Using the spin of an open shell in a 2-RDM bound: 9 electrons in 6 orbitals of the methylperoxyl radical with its O2–O3 bond stretched to 1.95 Å

The methylperoxyl radical (CH₃O₂, SMILES CO[O], with its heavy atoms numbered from the left), with its O2–O3 bond stretched from 1.30 to 1.95 Å. Its heavy atoms lie in the xy plane. We keep 9 electrons in 6 atom-centred combinations of ROHF/cc-pVDZ orbitals of the doublet, and freeze the other 16. They are 1 = sp(O2), 2 = p(O2→O3), 3 = p(O3→O2), 4 = pz(O2), 5 = p(O3), 6 = pz(O3).

H = Σ h_pq E_pq + ½ Σ (pq|rs)(E_pq E_rs − δ_qr E_ps), where E_pq = a_p†a_q + b_p†b_q, and a and b annihilate up and down electrons. Our bounds are for this finite model, defined by these rounded integrals, with h_pq = h_qp, (pq|rs) = (qp|rs) = (rs|pq) and all others zero. All energies are in millihartree.
h11 = −4934, h22 = −4533, h33 = −4224, h44 = −4402, h55 = −4079, h66 = −4117, h12 = −249, h13 = −21, h15 = 7, h23 = −37, h25 = 8, h35 = 18, h46 = −3
(11|11) = 901, (11|22) = 746, (11|33) = 292, (11|44) = 746, (11|55) = 259, (11|66) = 259, (22|22) = 809, (22|33) = 329, (22|44) = 716, (22|55) = 285, (22|66) = 285, (33|33) = 793, (33|44) = 288, (33|55) = 713, (33|66) = 725, (44|44) = 790, (44|55) = 255, (44|66) = 257, (55|55) = 801, (55|66) = 733, (66|66) = 829
(12|12) = 117, (13|13) = 2, (14|14) = 121, (23|23) = 7, (24|24) = 41, (25|25) = 1, (26|26) = 1, (34|34) = 1, (35|35) = 42, (36|36) = 43, (56|56) = 41
(11|12) = −11, (11|13) = 4, (11|15) = 2, (11|23) = −18, (11|25) = −4, (11|35) = −5, (11|46) = −3, (22|12) = 36, (22|13) = 5, (22|15) = 1, (22|23) = −12, (22|46) = −2, (33|12) = 46, (33|13) = −15, (33|15) = 1, (33|23) = −8, (33|35) = −3, (33|46) = −3, (44|12) = 8, (44|13) = 4, (44|15) = 1, (44|23) = −14, (44|25) = −1, (44|46) = −4, (55|12) = 36, (55|13) = −15, (55|15) = 3, (55|23) = −11, (55|25) = −1, (55|35) = −4, (55|46) = −4, (66|12) = 37, (66|13) = −15, (66|15) = 2, (66|23) = −12, (66|25) = −1, (66|35) = −3, (66|46) = −5
(12|13) = −7, (12|15) = −2, (12|23) = 8, (12|35) = −1, (12|46) = 2, (13|23) = 2, (14|16) = −1, (14|24) = 12, (14|26) = 2, (14|34) = 1, (14|36) = 4, (15|23) = −1, (15|35) = −1, (16|24) = 1, (16|36) = −2, (23|46) = 1, (24|26) = 1, (24|34) = −1, (24|36) = 3, (25|35) = −1, (26|36) = −1, (34|36) = 1

How cheaply can we narrow the window on the energy E of the lowest doublet, and how much comes from its spin alone? The variational 2-RDM (two-electron reduced density matrix) lower bound, or bootstrap, is a semidefinite program. Its unknowns are the one- and two-body moments (expectation values), and it minimizes ⟨H⟩ under conditions that the true state meets. The moments that it finds, the minimizer, need not be those of any state. They can be taken real, and averaged over spin rotations and the changes of orbitals' signs that leave H unchanged. For an open shell, averaging over rotations makes the program smaller but the bound weaker. We start with the sum rules ⟨N⟩ = 9, ⟨E_pq N⟩ = 9⟨E_pq⟩ and ⟨S²⟩ = ¾, and with ⟨O†O⟩ ≥ 0 for every O that removes two electrons (the P condition), adds two (Q) or moves one (G). Our plan from the start is to take the state with Sz = S in place of the average over rotations. In the first step we compare that with some cheap conditions, and then we set a target for the gap. At each later step we try further conditions, going on to larger ones, up to a limit, if none gains much. We shortlist them by their results, and from that list keep the cheapest that meets the target, or else the cheapest that gains at least half as much as the best.

For orbital 1, say, α1 = a1†a1, β1 = b1†b1, α1′ = 1 − α1, n1 = E11, m1 = 2 − n1, q1 = n1 − 1, S1 is its spin, and z1 and s1 project on zero and single occupation. A configuration lists the number of electrons in each orbital. The upper bound comes from a trial state, here the lowest doublet eigenvector, at −22899.247. Its main configurations, with their weights rounded down, are 211221 81.1%, 202221 9.6%, 220221 6.0%, 220122 1.2%, 211122 0.93%, 121221 0.56%. Numbers are computed in floating point unless they are called proved. Proved bounds are rounded outwards. Unproved energies and gains can be off by 1 in their last digit, as we round them so that they add up. Working uses the printed numbers, an expectation value given without working uses the unrounded moments, and a 0 may be a small number rounded.

Step 1. P, Q and G give −22906.648, which leaves a gap of 7.401. We show a few of the moments, rounded, in units of 10⁻⁴. We mostly pick ones that differ a lot from the trial state's, or that a test below depends on.
moment | meaning | trial state | minimizer
m5 | holes in p(O3) | 15 | 378
s6 | pz(O3) singly occupied | 9771 | 9357
q2q6 | excess electrons in p(O2→O3) times excess electrons in pz(O3) | 127 | 386
S2·S3 | spin correlation of p(O2→O3) and p(O3→O2) | −5730 | −5907
S3·S6 | spin correlation of p(O3→O2) and pz(O3) | 1366 | 1621
E64 | an electron from pz(O2) to pz(O3) | 1183 | 1490
E35² | a pair from p(O3) to p(O3→O2) | −118 | −313
Against the trial state, the minimizer changes the terms of H that move no electrons by −5.17. Among the others, it saves most on moving an electron from pz(O2) to pz(O3) (−1.88), then a pair from p(O3) to p(O3→O2) (−0.82), then a pair from p(O3→O2) to pz(O3) (−0.71).

To find the numbered tests, we scan thousands of simple inequalities and equations at the minimizer, and pick a few that it breaks, favouring short ones with a large estimated gain.

Erdahl's T2 condition is ⟨O†O + OO†⟩ ≥ 0 for any sum O of products of a creator followed by two annihilators. The three-body terms cancel.
(1) This tests the spins and occupations of p(O2→O3), p(O3→O2) and pz(O3) with the T2 operators u = a6†a2a3 and v = b6†b2a3, writing (u,v) for ⟨u†v + vu†⟩.
(u,u) = ⟨α2α3α6′ + α2′α3′α6⟩ = ⟨α6 + α2α3 − α2α6 − α3α6⟩ = 5308 + 204 − 2115 − 3268 = 129
(v,v) = ⟨β2α3β6′ + β2′α3′β6⟩ = ⟨β6 + β2α3 − β2β6 − α3β6⟩ = 5308 + 4142 − 2115 − 2187 = 5148
(u,v) = ⟨a2†b6†b2a6⟩ = 1252
For O = 4u − v, (O,O) = 16(129) + 5148 − 8(1252) = −2804, which is impossible. The trial state gives 487.

T1 is like T2, but for products of three annihilators.
(2) This tests the spins and occupations of p(O2→O3), p(O3→O2) and pz(O3) with the T1 operators u = a2a3b6, v = a2b3a6 and w = b2a3a6.
(u,u) = ⟨α2α3β6 + α2′α3′β6′⟩ = ⟨1 − α2 − α3 − β6 + α2α3 + α2β6 + α3β6⟩ = 10000 − 4982 − 5221 − 5308 + 204 + 3368 + 2187 = 248
(v,v) = ⟨α2β3α6 + α2′β3′α6′⟩ = ⟨1 − α2 − β3 − α6 + α2β3 + α2α6 + β3α6⟩ = 10000 − 4982 − 5221 − 5308 + 4142 + 2115 + 2187 = 2933
(w,w) = ⟨β2α3α6 + β2′α3′α6′⟩ = ⟨1 − β2 − α3 − α6 + β2α3 + β2α6 + α3α6⟩ = 10000 − 4982 − 5221 − 5308 + 4142 + 3368 + 3268 = 5267
(u,v) = ⟨−a3†b6†b3a6⟩ = 1081
(u,w) = ⟨−a2†b6†b2a6⟩ = −1252
(v,w) = ⟨−a2†b3†b2a3⟩ = −3938
For O = 4u − 3v − w, (O,O) = 16(248) + 9(2933) + 5267 − 24(1081) − 8(−1252) + 6(−3938) = −3924, which is impossible. The trial state gives 1292.

(3) W = S2·S3 − S3·S6 vanishes unless p(O3→O2) has an unpaired electron. If only orbital 2 has one too, W ≥ −¾, and if only 6 has, W ≥ −¼. If both have, W is 0 in the quartet and ±½√3 in the doublets. So, rounding down, W ≥ −⅞ s3.
⟨⅞ s3 + S2·S3 − S3·S6⟩ = ⅞(8156) + (−5907) − 1621 = −391.5, which is impossible. The trial state gives 135. Mixing in 391.5/526.5 ≈ 74% of the trial state would repair it, so alone it can close at most that much of the gap.

Braces limit O to some orbitals. Three sets in braces give the orbitals for each of O's three factors. We can ask that a few orbitals have a positive reduced density matrix, with only the electron numbers and spins that the other orbitals can complete. Its higher moments are new unknowns, shared with any other condition on those orbitals.
A condition's cost is its number of Lagrange multipliers: one for an equation or inequality, and r(r + 1)/2 for each spin block with r rows, which makes 2034 for P, Q and G. Its least eigenvalue is that of its matrix at the current minimizer, in the moments' units, with a row for each distinct product of operators. Its gain is the rise in the bound when we add it and solve again. A density matrix has a row for each allowed state. Higher moments are chosen to make the least eigenvalue as large as possible, even where kept conditions share them.
Instead of averaging over rotations, we can take the member |ψ⟩ of the multiplet with Sz = S. Its up and down moments are then separate unknowns, the sum rules say that N↑ − 5, N↓ − 4 and S₊ = Σ a_p†b_p annihilate it, and each block has one change in Sz instead of one spin.
To search for good orbitals for a type of condition, we estimate the gains of many choices, solve with up to three of the most promising, and list the best. Other candidates may just take the orbitals of a numbered test. In all we solve with 13 conditions, and list 11.
condition | cost | least eigenvalue | gain
(3) alone | 1 | – | 0.741
T2 on {6}†{2}{3} | 4 | −283 | 1.656
density matrix of {2,3,6} | 70 | −54 | 4.952
(2) for every choice of orbitals | 120 | – | 0.296
(1) for every choice of orbitals | 120 | – | 1.534
(3) for every choice of orbitals | 120 | – | 0.741
T1 on {1,3}{2,3,6}{2,3,6} | 130 | −182 | 0.659
density matrices of {2,3,4} and {2,3,6} | 140 | −54 | 5.324
T2 on {4,6}†{2,3,6}{2,3,6} | 192 | −310 | 2.042
T1 on {2,3,5,6} | 220 | −172 | 0.702
P, Q and G for Sz = S | 5772 | – | 6.203
Taking Sz = S gains most in this table, but we put a low cap on the others' cost. Adding all of T1 instead would gain 1.083 at a cost of 2695. As planned, we take Sz = S from now on, and the gap falls to 1.198. We set a target of 0.1.

Step 2.
moment | meaning | trial state | minimizer
s6 | pz(O3) singly occupied | 9771 | 9543
q2q6 | excess electrons in p(O2→O3) times excess electrons in pz(O3) | 127 | 245
α4 − β4 | spin density of pz(O2) | 228 | 397
α6 − β6 | spin density of pz(O3) | 9183 | 8972
E64 | an electron from pz(O2) to pz(O3) | 1183 | 1376

The negative eigenvalues of the whole T1 matrix, over spin orbitals, add up to −139 in those units, with most weight on products of the orbitals 224 (38%), 233 (18%), 236 (9%) and 223 (7%). Those of T2 add up to −1413, led by 3†24 (7%), 2†56 (6%), 2†36 (6%) and 2†23 (6%).

(4) In a doublet, the spins of p(O3→O2) and pz(O2) are correlated equally along every axis, since S3·S4 − 3 S3z S4z has spin 2, which can't couple ½ to ½.
⟨S3·S4 − 3 S3z S4z⟩ = ⟨½ α3α4′ − ½ β3α4′ − ½ α3β4′ − a3†b4†b3a4 + ½ β3β4′⟩ = ½(11) − ½(5) − ½(135) − (−1) + ½(83) = −22, which is impossible.

(5) X = β2 + β3 − α6 takes integer values, so X(X − 1) ≥ 0.
⟨½X(X − 1)⟩ = ⟨α6 + β2β3 − β2α6 − β3α6⟩ = 9711 + 54 − 5809 − 3974 = −18, which is impossible. The trial state gives 2.1.

Spin-resolved P, Q and G count only the part of O|ψ⟩ whose spin equals its Sz = M ≥ 0. With O′ = [S₊, O] and O″ = [S₊, O′], its squared norm is ⟨O†O⟩ − ⟨O′†O′⟩/(2M + 2) + ⟨O″†O″⟩/(2(2M + 2)(2M + 3)). The quadrupole sum rules say that all two-body operators of spin 2 have zero expectation in a doublet.
We solve with 15 conditions, and list 11.
condition | cost | least eigenvalue | gain
(5) alone | 1 | – | 0.049
(5) for every choice of orbitals | 60 | – | 0.049
T1 on {2,3,5} | 92 | −6.9 | 0.003
density matrix of {2,3,4} | 100 | – | 0.210
quadrupole sum rules | 120 | – | 0.125
density matrices of {2,3,4}, {2,3,6} and {4,5,6} | 300 | – | 0.353
T2 on {2,3}†{4}{1,2,3} | 384 | −48 | 0.252
T1 on {4}{1,2,3,6}{1,2,3,6} | 548 | −49 | 0.162
spin-resolved Q | 786 | 0 | 0.000
spin-resolved P | 786 | 16 | 0.000
spin-resolved G | 3294 | −37 | 0.089
We keep the density matrix of {2,3,4}, and the gap falls to 0.988.

Step 3.
moment | meaning | trial state | minimizer
m5 | holes in p(O3) | 15 | 141
z5 | p(O3) empty | 6 | 31
α4 − β4 | spin density of pz(O2) | 228 | 350
α6 − β6 | spin density of pz(O3) | 9183 | 9016
E64 | an electron from pz(O2) to pz(O3) | 1183 | 1323

The negative eigenvalues of T1 add up to −107, led by 224 (29%), 233 (17%), 236 (14%) and 223 (13%). Those of T2 add up to −1310, led by 2†56 (7%), 6†23 (6%), 5†24 (5%) and 2†23 (5%).

(6) In a doublet, the spins of p(O2→O3) and p(O3→O2) are correlated equally along every axis, since 3 S2z S3z − S2·S3 has spin 2, which can't couple ½ to ½.
⟨3 S2z S3z − S2·S3⟩ = ⟨½ α2α3 − ½ β2α3 − ½ α2β3 + a2†b3†b2a3 + ½ β2β3⟩ = ½(408) − ½(5073) − ½(2995) + 3785 + ½(60) = −15, which is impossible.

(7) X = β4′ + β5′ − α5′ takes integer values, so X(X − 1) ≥ 0.
⟨½X(X − 1)⟩ = ⟨α5′ − β4′α5′ + β4′β5′ − α5′β5′⟩ = 49 − 42 + 13 − 31 = −11, which is impossible. The trial state gives 0.6.

T2′ extends T2 by letting each of its two squares add its own single annihilators, on any of the same orbitals, to O.
We solve with 19 conditions, and list 12. From a long list like this one we also drop some at random, but never the best of all.
condition | cost | least eigenvalue | gain
(7) alone | 1 | – | 0.006
(7) for every choice of orbitals | 30 | – | 0.006
T1 on {1,2,3} | 92 | 13 | 0.000
density matrix of {4,5,6} | 100 | – | 0.095
quadrupole sum rules | 120 | – | 0.157
T2′ on {4,5} | 216 | −11 | 0.006
density matrices of {2,3,5}, {2,3,6} and {4,5,6} | 300 | – | 0.179
density matrices of {2,3,5}, {2,3,6}, {2,4,5} and {4,5,6} | 400 | – | 0.235
T1 on {1,2,3,4} | 620 | −22 | 0.085
spin-resolved Q | 786 | 0 | 0.000
spin-resolved P | 786 | 23 | 0.000
spin-resolved G | 3294 | −28 | 0.087
The last addition has raised the gain of the quadrupole sum rules from 0.125 to 0.157. We keep the quadrupole sum rules, and the gap falls to 0.831.

Step 4.
moment | meaning | trial state | minimizer
m5 | holes in p(O3) | 15 | 89
s6 | pz(O3) singly occupied | 9771 | 9663
α4 − β4 | spin density of pz(O2) | 228 | 319
α6 − β6 | spin density of pz(O3) | 9183 | 9088
E64 | an electron from pz(O2) to pz(O3) | 1183 | 1298
Against the trial state, the minimizer changes the terms of H that move no electrons by +0.36. Among the others, it saves most on moving an electron from pz(O2) to pz(O3) (−0.70), then a pair from p(O3) to p(O3→O2) (−0.69).

The negative eigenvalues of T1 add up to −33, led by 224 (64%), 234 (9%), 334 (8%) and 236 (6%). Those of T2 add up to −677, led by 5†24 (11%), 2†56 (10%), 2†36 (4%) and 3†24 (4%).

We solve with 21 conditions, and list 12.
condition | cost | least eigenvalue | gain
density matrices of {1,5,6}, {2,3,5} and {4,5,6} | 300 | – | 0.139
density matrices of {2,3,5}, {2,3,6}, {2,4,5} and {4,5,6} | 400 | – | 0.173
density matrices of {1,2,3}, {1,5,6}, {2,3,5} and {4,5,6} | 400 | – | 0.144
T1 on {1,2}{4,6}{1,2,3} | 548 | −16 | 0.070
T1 on {1,2,3,4} | 620 | −14 | 0.052
spin-resolved Q | 786 | 0 | 0.000
spin-resolved P | 786 | 20 | 0.000
T1 on {1,2,3,4,5} | 2660 | −18 | 0.091
spin-resolved G | 3294 | −0.61 | 0.018
T2 on {4,5,6}†{4,5}{2,3,6} | 3312 | −2.6 | 0.008
T2 on {2,3,5}†{4,6}{1,2,3,5} | 5856 | −32 | 0.529
all of T1 | 8610 | −25 | 0.169
We keep T2 on {2,3,5}†{4,6}{1,2,3,5}, and the gap falls to 0.302.

Step 5.
moment | meaning | trial state | minimizer
m4 | holes in pz(O2) | 234 | 298
α4 − β4 | spin density of pz(O2) | 228 | 263
α6 − β6 | spin density of pz(O3) | 9183 | 9103
S4·S6 | spin correlation of pz(O2) and pz(O3) | 0 | −21
E64 | an electron from pz(O2) to pz(O3) | 1183 | 1242

The negative eigenvalues of T1 add up to −5, led by 366 (53%), 224 (18%), 233 (12%) and 223 (7%). Those of T2 add up to −146, led by 6†24 (13%), 2†36 (5%), 6†36 (5%) and 4†36 (4%).

We solve with 11 conditions, and list 9.
condition | cost | least eigenvalue | gain
density matrix of {1,2,3} | 100 | – | 0.001
density matrices of {1,2,3}, {1,2,4}, {1,2,5} and {1,2,6} | 400 | – | 0.005
density matrices of {2,3,5}, {2,3,6}, {2,4,5} and {4,5,6} | 400 | – | 0.046
spin-resolved P | 786 | 13 | 0.000
spin-resolved Q | 786 | 0 | 0.000
T1 on {1,2,3,4,6} | 2660 | −2.4 | 0.001
spin-resolved G | 3294 | −2.1 | 0.072
all of T1 | 8610 | −3.8 | 0.003
T2′ on {2,3,4,6}†{1,2,3,4}{2,3,4,6} | 21946 | −14 | 0.218
The last addition has raised the gain of spin-resolved G from 0.018 to 0.072. We keep T2′ on {2,3,4,6}†{1,2,3,4}{2,3,4,6}, and the gap falls to 0.084.

That meets the target. All three spin-resolved conditions and the quadrupole sum rules, in place of our additions, would leave 1.040. Leaving out each addition in turn would lose 0.000, 0.039, 0.331 and 0.218. So the density matrix of {2,3,4}, the costliest that the target can spare, could now be dropped, which would save 100 and leave a gap of 0.084. For comparison, P, Q and G for Sz = S would leave 0.884 with all of T1 at a cost of 8610, or 0.000 with all of T2′ at a cost of 109632.

For the conditions that we kept, the Lagrange multipliers write H as a constant plus terms with nonnegative expectation values (a sum-of-squares certificate, too long to print). Rounding them and the trial state, checking in exact arithmetic and rounding the result outwards proves −22899.332 ≤ E ≤ −22899.247.
Evaluating the certificate in the trial state shows where the remaining gap is, rounded so as to add up: 0.006 in Q, 0.030 in G, 0.009 in T2 on {2,3,5}†{4,6}{1,2,3,5} and 0.039 in T2′ on {2,3,4,6}†{1,2,3,4}{2,3,4,6}. The other conditions have under 0.001 each.